Closed-form bounds for a C₂₃H₁₇ radical with four hexagons in the Hubbard model

The molecule is C₂₃H₁₇, with the SMILES [CH2]c1c2ccccc2cc2ccc(C=Cc3ccccc3)cc12. Its 23 carbons, numbered in that order, have one π orbital each, and the 26 bonds are 1–2–…–21, 22–23, 2–23, 3–8, 10–23, 13–22 and 16–21. The Hamiltonian is H = −t Σ hᵢⱼ + U Σ nᵢ↑nᵢ↓, where hᵢⱼ = Σσ (c†ᵢσ cⱼσ + h.c.) hops along a bond. Here t = 1 and U = 1, so energies are in units of t.

We bracket E₀, the lowest energy of this finite lattice model with 23 π electrons, from the bond graph and its spectrum. Working figures are rounded, while bounds come from interval arithmetic.

Bounds are rounded outwards (lower ones down, upper ones up), and working figures to the nearest. Gaps and percentages come from the printed bounds, and a percentage after “at least” is rounded down.

The graph is bipartite, with the 12 atoms 1, 3, 5, 7, 9, 11, 13, 15, 17, 19, 21 and 23 on one sublattice and 11 on the other, so by Lieb's theorem the ground state has spin 1/2. Its adjacency matrix A has one zero eigenvalue, and the others are ±x, where y = x² solves y¹¹ − 26y¹⁰ + 289y⁹ − … − 252 = 0. So x = 2.4754, 2.1785, 2.0438, 1.6698, 1.5552, 1.3282, 1.0905, 1 (twice), 0.6997 and 0.5473. Dropping the repulsion gives E₀ ≥ −2Σx ≥ −31.177.

Langer and Mattis's bound splits H − 5.75 by spin, into two copies of Tσ + 0.25Σsᵢ(nᵢσ − ½), where Tσ is one spin's hopping and sᵢ = 2nᵢ,−σ − 1 = ±1 is conserved. With s the diagonal matrix of those signs, each is at least −½tr√(A² + 0.0625 − 0.25(As + sA)). Changing sign on one sublattice reverses only the last term, so by concavity it can be dropped:
E₀ ≥ 5.75 − tr√(A² + 0.0625) ≈ 5.75 − 2(2.4880 + 2.1928 + 2.0590 + 1.6884 + 1.5752 + 1.3515 + 1.1188 + 2×1.0308 + 0.7430 + 0.6017) − 0.25 = −26.2600, and the certified bound is E₀ ≥ −26.260.

Counting closed walks avoids the eigenvalues. From tr A² = 52, Jensen's inequality gives E₀ ≥ 5.75 − 23√(52/23 + 0.0625) ≥ −29.308. The graph has 26 bonds, 36 two-bond paths, 49 three-bond paths, seven three-armed stars and four 6-cycles, so tr A⁴ = 2×26 + 4×36 = 196 and tr A⁶ = 2×26 + 12×36 + 6×49 + 12×7 + 12×4 = 910. The Gauss rule with these moments of y = x² has nodes at the roots of 902y² − 5369y + 4452, 0.9958 and 4.9565, with weights 15.6537 and 7.3463. It can only overestimate √(y + 0.0625), whose fourth derivative is negative, so E₀ ≥ −26.812, which recovers 82% of the 3.048 that Jensen lost.

For upper bounds, let the two spins fill the negative levels of −A with opposite staggered potentials ±Δ. At Δ = 0.05, with ω = √(x² + Δ²), each eigenvalue ±x contributes −x²/ω to the hopping energy and Δ/ω to the total staggered moment.

x | eigenvalues | ω | x²/ω | Δ/ω
2.4754 | 2 | 2.476 | 2.475 | 0.020
2.1785 | 2 | 2.179 | 2.178 | 0.023
2.0438 | 2 | 2.044 | 2.044 | 0.024
1.6698 | 2 | 1.671 | 1.669 | 0.030
1.5552 | 2 | 1.556 | 1.554 | 0.032
1.3282 | 2 | 1.329 | 1.327 | 0.038
1.0905 | 2 | 1.092 | 1.089 | 0.046
1.0000 | 4 | 1.001 | 0.999 | 0.050
0.6997 | 2 | 0.701 | 0.698 | 0.071
0.5473 | 2 | 0.550 | 0.545 | 0.091
0.0000 | 1 | 0.050 | 0.000 | 1.000

The hopping energy is −31.154, and the moment per atom is m = 0.0848. Each atom's double occupancy is (1 − mᵢ²)/4, and uneven moments only lower the total, so this spin-density wave's repulsion is at most 5.75(1 − m²) ≈ 5.709, and E₀ ≤ −25.444. A self-consistent unrestricted determinant reaches −25.479, with |n↑ − n↓| = 0.38 (1), 0.31 (9), 0.09 (3), 0.08 (5, 7, 11, 15, 23), 0.07 (2, 13), 0.04 (4, 22), 0.03 (6, 8, 10, 12, 14), 0.02 (17, 19, 21) and 0.01 (16, 18, 20) on the atoms in brackets.

A product of singlets puts the six-electron ground state on the hexagons {3, 4, 5, 6, 7, 8}, {10, 11, 12, 13, 22, 23} and {16, 17, 18, 19, 20, 21} (at most −6.6011 each) and the two-electron one on 1–2 and 14–15 (0.5 − √4.25 = −1.5616 each), and leaves one electron on atom 9. The other six bonds average to zero, so E₀ ≤ −22.926.

With the unrestricted determinant, −26.260 ≤ E₀ ≤ −25.479, a gap of 3.1% of that state's binding energy from separate atoms. A matrix-product state of bond dimension 200 reaches −25.850, so at least 47% of that gap is on the upper side. Redoing the closed-form constructions at other U gives:

U | E₀ ≥ | ≤ spin-density wave | ≤ product of singlets | gap to the best of these
0.5 | −28.575 | −28.307 | −25.356 | 0.95%
2 | −22.395 | −19.792 | −18.700 | 13%
4 | −16.937 | −11.953 | −12.662 | 34%
8 | −10.964 | −6.353 | −7.088 | 55%
16 | −6.164 | −3.230 | −3.673 | 68%